Ising model on the square lattice, with J₁, J₂, W and h

The infinite square lattice consists of the integer points (x, y), with metric R² = x² + y². Each site has a spin σ = ±1, and H = Σ J σᵢσⱼ + Σ W σᵢσⱼσₖ − Σ h σᵢ, counting each pair once, with couplings labelled by symmetry class. W acts on every image of the right triangle (0,0), (1,0), (0,1) (4 per site).

class | R² | example | pairs per site
1 | 1 | (0,0) to (1,0) | 2
2 | 2 | (0,0) to (1,1) | 2

Bound the ground-state energy per site, E₀, for (J₁, J₂, W, h) = (5, −1, 1, 1), (3, 2, 1, 5), (5, 3, −1, 1) and (−4, 1, −1, 1).

With spatial averages M = ⟨σ⟩, C = ⟨σᵢσⱼ⟩ and T = ⟨σᵢσⱼσₖ⟩, the energy per site is E = 2J₁C₁ + 2J₂C₂ + 4WT − hM. An inequality that holds in every state of a small cluster can be averaged over all the cluster's symmetry images. That makes it a linear constraint on these moments in any configuration, periodic or not. Below, a, b, c, … are the values on a cluster's sites, in order, and brackets give the classes of their pairs. Each step adds a constraint that the last optimum violates, and minimizes E again. The steps were picked from a wider search, with the final certificate known.

For (5, −1, 1, 1), E = −M + 10C₁ − 2C₂ + 4T. Term by term, E ≥ −17 at the moments (M, C₁, C₂, T) = (1, −1, 1, −1).
On the pair a (0,0), b (1,0) [in class 1], L₁ = ⟨(1−a)(1−b)⟩ = 1 − 2M + C₁ ≥ 0. It was −2 at the last optimum; now linear programming gives E ≥ −16 at (0, −1, 1, −1).
On the right triangle a (0,0), b (1,0), c (0,1) [bc in class 2; abc in T], ⟨(1−a)(1−b)(1+c) + (1−a)(1+b)(1−c)⟩ = 2 − 2M − 2C₂ + 2T, so L₂ = 1 − M − C₂ + T ≥ 0. It was −1; now E ≥ −15 at (−1, −1, 1, −1).
On the sites of L₁, L₃ = ⟨(1+a)(1+b)⟩ = 1 + 2M + C₁ ≥ 0. It was −2; now E ≥ −14 at (0, −1, 0, −1).
On (0,0), (1,0), (0,1) [ab, ac in class 1; bc in 2], ⟨(a+b+c)²⟩ = 3 + 4C₁ + 2C₂ ≥ 1, as the sum is odd, so L₄ = 1 + 2C₁ + C₂ ≥ 0. It was −1; now E ≥ −12 at (0, −1, 1, 0).
The certificate is E + 12 = 4L₂ + (3/2)L₃ + 2L₄ + (9/2)(1 + C₁), in which no term is negative. From above, a search of periodic cells suggests σ = −1 only where x + y ≡ 0 mod 2 (2-site √2×√2 cell). Per cell 4 of 4 and 0 of 4 pairs are antiparallel, which matches the optimum, so E₀ = −12.
Relative to the ordering energy (a uniformly random configuration’s energy minus this one’s), 12, the gap went 42%, 33%, 25%, 17%, 0, and dropping one constraint reopens it to 33% (L₂), 25% (L₃) or 17% (L₄). For general couplings the multipliers are 4W on L₂, (4W − h)/2 on L₃, 2J₂ + 4W on L₄ and (4J₁ − 8J₂ − 20W + h)/2 on (1 + C₁). Varying h alone, the proof holds for −8 ≤ h ≤ 4.

For (3, 2, 1, 5), E = −5M + 6C₁ + 4C₂ + 4T. With L₁ to L₄, E ≥ −21/2 at (1/2, 0, −1, −1).
On (0,0), (1,1) [in class 2], L₅ = ⟨(1−a)(1−b)⟩ = 1 − 2M + C₂ ≥ 0. It was −1; now E ≥ −9 at (1/3, −1/3, −1/3, −1).
On the square a (0,0), b (1,0), c (0,1), d (1,1) [ab, ac, bd, cd in 1; ad, bc in 2], ⟨(a+b+c+d−1)²⟩ = 5 − 8M + 8C₁ + 4C₂ ≥ 1, so L₆ = 1 − 2M + 2C₁ + C₂ ≥ 0. It was −2/3; now E ≥ −8 at (0, 0, −1, −1).
On (0,0), (1,0), (0,1) [ab, ac in 1; bc in 2; abc in T], L₇ = ⟨(1+a)(1+b)(1+c)⟩ = 1 + 3M + 2C₁ + C₂ + T ≥ 0. It was −1; now E ≥ −37/5 at (1/5, 0, −3/5, −1).
On the sites of L₇, L₈ = ⟨(1+a)(1−b)(1−c)⟩ = 1 − M − 2C₁ + C₂ + T ≥ 0. It was −4/5; now E ≥ −7 at (1/5, −1/5, −1/5, −1).
On the square a (0,0), b (1,0), c (0,1), d (1,1), add these lines, whose means follow the arrows:
  a + b + c + d → 4M
  2(ab + ac + bd + cd) → 8C₁
  2(ad + bc) → 4C₂
  3(abc + abd + acd + bcd) → 12T
Over 2⁴ states the least sum is −4, so L₉ = 1 + M + 2C₁ + C₂ + 3T ≥ 0. It was −12/5; now E ≥ −9/2 at (1/2, 0, 0, −1/2).
The certificate is E + 9/2 = (1/4)L₂ + (31/12)L₆ + (5/8)L₈ + (25/24)L₉. Take σ = −1 only at (0,0), with periods (2,0), (0,2) (4-site 2×2 cell). Per cell 4 of 8 and 4 of 8 pairs are antiparallel, which matches the optimum, so E₀ = −9/2.
Relative to the ordering energy, 9/2, the gap went 133%, 100%, 78%, 64%, 56%, 0, and dropping one constraint reopens it to 21% (L₆) or 56% (L₉). Dropping just L₂ or L₈ costs nothing. The simpler choice of σ = −1 only where y ≡ 0 mod 2 (2-site cell) has moments (0, 0, −1, 0), so the certificate's nonzero term is L₂ = 2, and it lies (1/4)·2 = 1/2 above the lower bound.

For (5, 3, −1, 1), E = −M + 10C₁ + 6C₂ − 4T. With L₁ to L₉, E ≥ −10 at (0, 0, −1, 1).
On the sites of L₇, L₁₀ = ⟨(1−a)(1−b)(1−c)⟩ = 1 − 3M + 2C₁ + C₂ − T ≥ 0. It was −1; now E ≥ −29/3 at (−1/3, 0, −1, 1).
On the sites of L₅, L₁₁ = ⟨(1+a)(1+b)⟩ = 1 + 2M + C₂ ≥ 0. It was −2/3; now E ≥ −9 at (−1/3, −1/3, −1/3, 1).
On the sites of L₆, ⟨(a+b+c+d+1)²⟩ = 5 + 8M + 8C₁ + 4C₂ ≥ 1, so L₁₂ = 1 + 2M + 2C₁ + C₂ ≥ 0. It was −2/3; now E ≥ −37/5 at (−1/5, 0, −3/5, 1).
On the sites of L₇, L₁₃ = ⟨(1−a)(1+b)(1+c)⟩ = 1 + M − 2C₁ + C₂ − T ≥ 0. It was −4/5; now E ≥ −7 at (−1/5, −1/5, −1/5, 1).
On the sites of L₉, add:
  −(a + b + c + d) → −4M
  2(ab + ac + bd + cd) → 8C₁
  2(ad + bc) → 4C₂
  −3(abc + abd + acd + bcd) → −12T
Over 2⁴ states the least sum is −4, so L₁₄ = 1 − M + 2C₁ + C₂ − 3T ≥ 0. It was −12/5; now E ≥ −6 at (0, 0, −1, 0).
The certificate is E + 6 = (7/4)L₁₀ + (5/2)L₁₂ + (3/4)L₁₄ + (1 + C₂). Take σ = −1 only where y ≡ 0 mod 2 (2-site cell). Per cell 2 of 4 and 4 of 4 pairs are antiparallel, which matches the optimum, so E₀ = −6.
Relative to the ordering energy, 6, the gap went 67%, 61%, 50%, 23%, 17%, 0, and dropping one constraint reopens it to 17% (L₁₄). Dropping just L₁₀ or L₁₂ costs nothing. As M = −(1/4)L₁₀ + (1/6)L₁₂ + (1/12)L₁₄, any configuration within ε of E₀ has −(1/7)ε ≤ M ≤ (1/9)ε.

For (−4, 1, −1, 1), E = −M − 8C₁ + 2C₂ − 4T. With L₁ to L₁₄, E ≥ −11 at (1, 1, 1, 1).
The certificate is E + 11 = L₅ + L₁₃ + 6(1 − C₁) + 3(1 − T). Take σ = +1 everywhere. Per cell 0 of 2 and 0 of 2 pairs are antiparallel, which matches the optimum, so E₀ = −11.
Relative to the ordering energy, 11, dropping one constraint reopens the gap to 12% (L₁₃). Dropping just L₅ costs nothing. For general couplings the multipliers are (2J₂ + h)/3 on L₅, (4J₂ − h)/3 on L₁₃, (2h − 6J₁ − 8J₂)/3 on (1 − C₁) and (h − 4J₂ − 12W)/3 on (1 − T). Varying h alone, the proof holds for −2 ≤ h ≤ 4.

The searches whose results were kept took 0.9 s.